Ground state of 26 particles with the Yukawa repulsion exp(−3r)/r in a 2D harmonic trap

26 identical classical particles move in 2 dimensions, each with the energy U = ρ²/2 at distance ρ from the centre. Each of the 325 pairs adds v = exp(−3r)/r, with r the straight-line distance. Enclose the lowest energy E₀ over all configurations.

Bounds are rounded outwards (lower ones down, upper ones up). Gaps come from the printed bounds.

The tangent in r² at r = 1.34 gives v ≥ 0.047026 − 0.018729r² (rounded outwards). As Σ_pairs r² ≤ 26 Σρ², each particle is left with U − 0.486954ρ² ≥ 0, and E₀ ≥ 15.2. A regular 26-gon at ρ = 1.57 has the distances 0.378, 0.751, 1.113, 1.459, 1.784, 2.082, 2.35, 2.584, 2.78, 2.936, 3.049, 3.117, 3.14. Unrounded, they give v = 0.849, 0.140, 0.0318, 0.00860, 0.00266, 0.000930, 0.000369, 0.000166, 8.58×10⁻⁵, 5.09×10⁻⁵, 3.50×10⁻⁵, 2.79×10⁻⁵, 2.58×10⁻⁵, with U = 1.2325, so E₀ ≤ 59.0.

The best of 600 numerical descents (one mirror line), with its particles grouped by ρ, and with distances and energies from the unrounded positions:
particles | ρ | azimuths φ (°) | nearest r | ΣU | Σv within
4 | 0.41 to 0.43 | 27 115 207 299 | 0.587 | 0.346 | 1.362
9 | 0.91 to 1.04 | 27 68 108 149 188 227 265 306 346 | 0.61 to 0.65 | 4.269 | 2.021
13 | 1.56 to 1.7 | 0 27 54 82 110 137 165 194 221 249 277 305 332 | 0.66 to 0.73 | 16.767 | 1.770
Pairs between rows add 3.340 (1 with 2), 0.414 (1 with 3), 3.935 (2 with 3). The total, verified and rounded up, gives E₀ ≤ 34.224.

Let K(x, x′) = Σ_m K_m(ρ, ρ′) cos m(φ − φ′). If each K_m is a positive semidefinite form in a few functions of ρ, then Σ_ij K, with i = j included, is a sum of squares. Subtracting it and sharing the one-body terms among the pairs gives E₀ ≥ 325 min [v − 2K(x, x′) + W(x) + W(x′)] with W = [U − K(x, x)]/25. With functions adapted to the trial configuration above, a semidefinite program picks K at sampled positions, and the minimum is then bounded rigorously on small cells, and far out by the growth of U. Its dual, the relaxed optimum, is a pair distribution that no configuration need have. The table gives its (uncertified) particle count and mean ρ in zones cut midway between the rows above. Gaps are relative to 26a|v′(a)| = 16.5, with a = 0.655 the median nearest distance.
functions for m = 0, 1, … | relaxed optimum | lower bound | gap | seconds
4 2 2 1 1 | 5.13 at 0.38, 16.7 at 1.07, 4.17 at 1.64 | 25.14 | 55% | 5.3
5 3 2 2 2 1 1 1 | 8.45 at 0.57, 5.95 at 1.11, 11.6 at 1.47 | 28.77 | 33% | 6.2
6 5 4 4 3 3 2 2 1 1 1 1 | 3.21 at 0.37, 8.77 at 0.88, 14.02 at 1.54 | 33.256 | 5.9% | 7.9
8 7 6 6 5 5 4 4 3 3 3 2 2 2 1 1 1 | 3.96 at 0.42, 9.12 at 0.97, 12.92 at 1.6 | 34.075 | 0.90% | 14
11 9 9 8 8 7 7 6 6 5 5 5 4 4 3 3 3 2 2 2 1 1 1 | 3.82 at 0.41, 9.27 at 0.97, 12.91 at 1.6 | 34.122 | 0.62% | 44

A harmonic costs nothing on a thin ring where its own sum vanishes. On the trial's largest row, the unrounded angles give Σ_ij cos m(φ − φ′) = 0.005, 0.0003, 0.0003, 0.03, 0.002, 0.001, 0.002, 0.01, 0.14, 0.0005, 0.02, 0.65, 166.72, 0.95 for m = 1 to 14. Of the best kernel's gap of 0.102 (with shares from unrounded values), 19% is the trial's Σ_ij K, led by m = 4 (6%). Passing from sampled positions to whole cells loses 54%, and the rest is pairs above the minimum.

The number n of particles with ρ < 0.6875 is 4 in the trial and 3.85 in the best kernel's relaxed optimum. Adding up the table's zones by their means would give 3.82, but the cut runs through a zone. Once n is fixed, pairs with two, one or no particles there can have separate minima. For n = 4 a new kernel gives 6 × 0.1056971 + 88 × 0.1050033 + 231 × 0.1050243 ≥ 34.135. One more kernel is made for n = 0 to 3 together and one for n = 5 to 26 together (143 s in all), and each n takes the best bound from any kernel, the earlier ones included:
n | E, at least
0 to 1 | 34.256
2 | 34.209
3 | 34.155
4 | 34.135
5 | 34.149
6 | 34.185
7 | 34.221
8 to 26 | 34.258
Bounds above 34.224 rule out all but n = 2 to 7 for a ground state. In all, 34.135 ≤ E₀ ≤ 34.224, a gap of 0.54% against the tangent's 115%.